Barta and Temple with polynomials for a linear-plus-quadratic potential in a disc

(a) A particle in the unit disc, with ψ = 0 on the boundary, has H = −∇² + V with V = 4r + 2r² (ħ²/2m = 1). E₀ is its lowest energy with angular momentum ℓ = 1. Enclose E₀.
(b) As in (a), with V = 4r + 12r².

Bounds are rounded outwards (lower ones down, upper ones up), the second level without V is rounded down, and energy variances are rounded up. Gaps and percentages come from the rounded numbers as printed.

(a) Writing ψ = re^(iθ)f(r) makes f a radial function in 4 dimensions, with ∇²f = f″ + 3f′/r and weight r³.

If f > 0 inside, Barta's inequality gives E₀ ≥ inf U, where U = Hf/f.

For f = (1 − r)(1 − r/2) = 1 − 3r/2 + r²/2, Hf = 9/(2r) − 4 + 4r − 4r² − r³ + r⁴, and
  r(2 − r)(1 − r)(U − 31/2) = 9 − 39r + 109r²/2 − 47r³/2 − 2r⁴ + 2r⁵ = 2r³(r − 1/2)² + (r − 3/5)²(241/10 − 24r) + (8/5)(r − 9/20)² ≥ 0
so E₀ ≥ 31/2 = 15.5.

For f = (1 − r)(1 + r/3 − 2r²/3) = 1 − 2r/3 − r² + 2r³/3, Hf = 2/r + 8 − 6r − 2r²/3 − 16r³/3 + 2r⁴/3 + 4r⁵/3, and
  r(1 + r)(3 − 2r)(U − 82/5) = 6 − 96r/5 − 22r²/5 + 214r³/5 − 6r⁴ − 4r⁵ = (r − 1/2)²[r(1 − r)(14 + 4r) + 99r/5 + 431/240] + (1445/48)(r − 73/170)² ≥ 0
so E₀ ≥ 82/5 = 16.4.

Without V the second level of this sector is j² > 49, with j the second zero of the Bessel function of order 1. As
  V = 4r + 2r² ≥ 0
H's second level is E₁ ≥ 49 = ρ. If E₁ ≥ ρ, then (H − E₀)(H − ρ) ≥ 0, so a state of mean energy η < ρ and variance σ² gives Temple's bounds η − σ²/(ρ − η) ≤ E₀ ≤ η.

For f = 1 − r/4 − 7r²/4 + r³, (H − 18)f = 3/(4r) − 4 − 13r/2 + 65r²/2 − 51r³/2 + r⁴/2 + 2r⁵. Averaging over the normalized measure, ⟨rⁿ⟩ = 4/(n + 4). Then
  ‖f‖² = ⟨1 − r/2 − 55r²/16 + 23r³/8 + 41r⁴/16 − 7r⁵/2 + r⁶⟩ = 1 − 2/5 − 55/24 + 23/14 + 41/32 − 14/9 + 2/5 = 155/2016
  (f, (H − 18)f) = ⟨3/(4r) − 67/16 − 109r/16 + 335r²/8 − 105r³/4 − 113r⁴/2 + 79r⁵ − 215r⁶/8 − 3r⁷ + 2r⁸⟩ = 1 − 67/16 − 109/20 + 335/12 − 15 − 113/4 + 316/9 − 43/4 − 12/11 + 2/3 = −269/7920
  ‖(H − 18)f‖² = ⟨9/(16r²) − 6/r + 25/4 + 403r/4 − 256r² − 871r³/4 + 5547r⁴/4 − 1680r⁵ + 2627r⁶/4 + 209r⁷/2 − 407r⁸/4 + 2r⁹ + 4r¹⁰⟩ = 9/8 − 8 + 25/4 + 403/5 − 512/3 − 871/7 + 5547/8 − 2240/3 + 2627/10 + 38 − 407/12 + 8/13 + 8/7 = 59/455
so η = 18 + (−269/7920)/(155/2016) = 149684/8525 and σ² = (59/455)/(155/2016) − (3766/8525)² < 1.5. Thus E₀ ≥ 149684/8525 − 1.5/(49 − 149684/8525) > 17.510.

So 17.510 ≤ E₀ ≤ 17.559, a gap of 0.33% of the kinetic energy (14.7). Numerically (uncertified) E₀ ≈ 17.5277. On the same scale the lower bounds 15.500, 16.400 and 17.510 miss it by 14%, 7.7% and 0.12%, and the upper by 0.21%.

(b) For f = (1 − r)(1 − 3r/5) = 1 − 8r/5 + 3r²/5, Hf = 24/(5r) − 24/5 + 4r + 28r²/5 − 84r³/5 + 36r⁴/5, and
  r(5 − 3r)(U − 93/5) = 24 − 93r + 379r²/5 + 48r³ − 36r⁴ = (r − 1/2)²[(1 − r)(24 + 36r) + 72] + 4r²/5 ≥ 0
so E₀ ≥ 93/5 = 18.6.

As
  V = 4r + 12r² ≥ 0
H's second level is E₁ ≥ 49 = ρ.

For f = 1 − r − r²/2 + r³/2, (H − 21)f = 3/r − 17 + 35r/2 + 37r²/2 − 49r³/2 − 4r⁴ + 6r⁵. Averaging over the normalized measure, ⟨rⁿ⟩ = 4/(n + 4). Then
  ‖f‖² = ⟨1 − 2r + 2r³ − 3r⁴/4 − r⁵/2 + r⁶/4⟩ = 1 − 8/5 + 8/7 − 3/8 − 2/9 + 1/10 = 23/504
  (f, (H − 21)f) = ⟨3/r − 20 + 33r + 11r² − 241r³/4 + 20r⁴ + 63r⁵/2 − 65r⁶/4 − 5r⁷ + 3r⁸⟩ = 4 − 20 + 132/5 + 22/3 − 241/7 + 10 + 14 − 13/2 − 20/11 + 1 = −31/2310
  ‖(H − 21)f‖² = ⟨9/r² − 102/r + 394 − 484r − 1879r²/4 + 2913r³/2 − 1373r⁴/4 − 2501r⁵/2 + 2649r⁶/4 + 418r⁷ − 278r⁸ − 48r⁹ + 36r¹⁰⟩ = 18 − 136 + 394 − 1936/5 − 1879/6 + 5826/7 − 1373/8 − 5002/9 + 2649/10 + 152 − 278/3 − 192/13 + 72/7 = 8717/32760
so η = 21 + (−31/2310)/(23/504) = 26193/1265 and σ² = (8717/32760)/(23/504) − (372/1265)² < 5.75. Thus E₀ ≥ 26193/1265 − 5.75/(49 − 26193/1265) > 20.502.

So 20.502 ≤ E₀ ≤ 20.706, a gap of 1.4% of the kinetic energy (14.9). Numerically (uncertified) E₀ ≈ 20.6594. On the same scale the lower bounds 18.600 and 20.502 miss it by 14% and 1.1%, and the upper by 0.31%.